Frustrated array of π junctions at offset charge 1/2 on the triangular bilayer: moment bootstrap

On the infinite triangular bilayer (one layer directly above the other), each site has a phase θ and an integer charge n = −i∂/∂θ. A site has 6 in-plane bonds and 1 interlayer bond. With ν = n − 1/2 and θ_ij = θ_i − θ_j,
H = ½ Σ ν_i² + 0.1 Σ_in-plane cos θ_ij + 0.05 Σ_interlayer cos θ_ij.
Bound the ground-state energy per site, e.

Bounds and proved ranges are rounded outwards (lower ends down, upper ends up). Gaps come from the rounded bounds.

A first lower bound is an uncertainty relation. Let C + iS = −0.1 Σ_in-plane exp i(θ − θ_j) − 0.05 exp i(θ − θ_interlayer) around a site, so that C² + S² ≤ 0.4225. For A = ν − i(2/3)S, A†A ≥ 0 reads ν² ≥ (2/3)C − (4/9)S². A site's energy is at least ½ν² − ½C ≥ (2/9)C² − (1/6)C − 169/1800, so e ≥ −0.126. Using instead ν² ≥ 1/4 and C ≤ 0.65 gives −0.2.

Trial states give the upper bounds 0.0731 from a mean-field product with ⟨n⟩ = 0.50 and |⟨exp iθ⟩| = 0.59; 0.0715 from a product of clusters of 4 sites.

The bootstrap works with the moments of a large periodic lattice's ground state, which stays a ground state when averaged over the space group, complex conjugation, the global phase and (θ, ν) → (−θ, −ν). Let 1 be a neighbour of site 0 across an in-plane bond and 2 be a neighbour across an interlayer bond, with a prime for another such neighbour, and average over the choices. Products are Weyl-ordered. Then
e = ½⟨ν²⟩ + 0.3⟨cos(θ₀ − θ₁)⟩ + 0.025⟨cos(θ₀ − θ₂)⟩.
Minimizing this under constraints that the ground state obeys gives a lower bound. For any operators O, the matrix ⟨O†O′⟩ is positive (positivity), and ⟨[H, O]⟩ = 0 (stationarity). As no O can lower the energy, the matrix G(O, O′) = ½⟨O†[H, O′] + O′†[H, O]⟩ is positive too (stability). For example,
⟨[H, ν₀ exp i(θ₀ − θ₁)]⟩ = 0.05 + ¼⟨cos(θ₁ − θ₁′)⟩ + 0.025⟨cos(θ₁ − θ₂)⟩ − ⟨ν₀ν₁ cos(θ₀ − θ₁)⟩ + ⟨ν₀² cos(θ₀ − θ₁)⟩ − 0.05⟨cos(2θ₀ − 2θ₁)⟩ − ¼⟨cos(2θ₀ − θ₁ − θ₁′)⟩ − 0.025⟨cos(2θ₀ − θ₁ − θ₂)⟩ = 0
⟨[H, ν₀ exp i(θ₀ − θ₂)]⟩ = 0.025 + 0.3⟨cos(θ₁ − θ₂)⟩ − ⟨ν₀ν₂ cos(θ₀ − θ₂)⟩ + ⟨ν₀² cos(θ₀ − θ₂)⟩ − 0.025⟨cos(2θ₀ − 2θ₂)⟩ − 0.3⟨cos(2θ₀ − θ₁ − θ₂)⟩ = 0
G(ν, ν) = −0.3⟨cos(θ₀ − θ₁)⟩ − 0.025⟨cos(θ₀ − θ₂)⟩
G(exp(iθ), exp(iθ)) = 1/2
G(ν exp(iθ), ν exp(iθ)) = 1/8 + (3/2)⟨ν²⟩ − 0.3⟨cos(θ₀ − θ₁)⟩ − 0.025⟨cos(θ₀ − θ₂)⟩
G(exp(iθ), ν exp(iθ)) = 1/4 + ⟨ν²⟩

The first rung is positivity for the operators 1, ν₀, and ν_j and exp ±iθ_0j for the 7 neighbours j of site 0. Later rungs add stationarity and stability, which grow with the moments in use, and these groups of operators (not counting any that the first rung has):
phases (26 operators): exp iθ within two steps
two-step (78 operators): exp iθ_ik for two-step paths ijk that contain site 0
doubles (14 operators): exp 2iθ_ij on bonds at site 0
kicks (44 operators): exp iθ_i times 1, ν_i, ν_j or exp iθ_ij on the same bonds
currents (28 operators): ν_i exp ±iθ_ij there
integers: ⟨O†N(N − 1)O′⟩ is positive for phase factors O, as N = n₀ or n₀ + n_j is a whole number
Each dual certificate is checked in interval arithmetic. Its residual is controlled by a priori bounds from ⟨ν²⟩ ≤ 0.91, which holds because e is at most the energy of n = 0.

Each row keeps the earlier constraints. Where there was a choice, the first column shows the gap that each candidate would leave, and the best was taken. Gaps to 0.0715 are relative to the best trial state's gain over the state n = 0, which is 1/8 − 0.0715 = 0.0535.
gap if added | added | moments | largest matrix | e ≥ | gap | seconds (other candidates excluded)
– | first rung | 17 | 23 | −0.0513 | 230% | 0.02
phases 230%, two-step 191%, doubles 226%, kicks 175%, currents 175%, integers 135%, stationarity 230%, stability 230% | integers | 115 | 23 | −0.0009 | 135% | 0.03
phases 135%, two-step 101%, doubles 132%, kicks 70%, currents 77%, stationarity 135%, stability 135% | kicks | 136 | 44 | 0.0343 | 70% | 0.09
phases 55%, two-step 69%, doubles 70%, currents 64%, stationarity 66%, stability 69% | phases | 162 | 62 | 0.0423 | 55% | 0.1
two-step 54%, doubles 55%, currents 47%, stationarity 52%, stability 55% | currents | 166 | 62 | 0.0462 | 47% | 0.1
two-step 45%, doubles 47%, stationarity 46%, stability 47% | two-step | 795 | 129 | 0.0472 | 45% | 1
doubles 45%, stationarity 45%, stability 44% | stability | 1194 | 129 | 0.0479 | 44% | 4
doubles 44%, stationarity 42% | stationarity | 1194 | 129 | 0.0491 | 42% | 5
– | doubles | 1278 | 143 | 0.0492 | 42% | 7
The last rung has 73 stationarity equations. Its gap is 163% without integers, 50% without currents, 45% without two-step, 44% without stability, 44% without stationarity and still 42% without any one of kicks, doubles or phases.

Some optimal moments of the first and last rungs follow. They are uncertified, and quantities at an optimum use their unrounded values. Extremizing a moment on the last rung, with the energy held below the best trial state's, proves a range for it. A dash marks a first-rung moment that isn't in e, or a range that wasn't calculated.
moment | first rung | last rung | proved range
⟨ν²⟩ | 0.061 | 0.263 | 0.252 to 0.323
⟨cos(θ₀ − θ₁)⟩ | −0.24 | −0.24 | −0.27 to −0.14
⟨cos(θ₀ − θ₂)⟩ | −0.35 | −0.41 | −0.53 to 0.43
⟨ν₀ν₁⟩ | – | −0.034 | –
⟨cos(2θ₀ − 2θ₁)⟩ | – | −0.027 | –
At the last optimum, G(exp(iθ), ν exp(iθ))² ≤ G(exp(iθ), exp(iθ)) G(ν exp(iθ), ν exp(iθ)) reads 0.513² ≤ 0.500 × 0.601. In all, 0.0492 ≤ e ≤ 0.0715.

With integers, kicks, phases, currents and two-step added, at other Josephson couplings:
factor | e ≥ | trial state's e | ⟨ν²⟩
1/4 | 0.1073 | 0.1134 | 0.249 to 0.271
1/2 | 0.088 | 0.101 | 0.249 to 0.298
2 | −0.045 | 0.002 | 0.24 to 0.48
4 | −0.250 | −0.181 | 0.25 to 0.70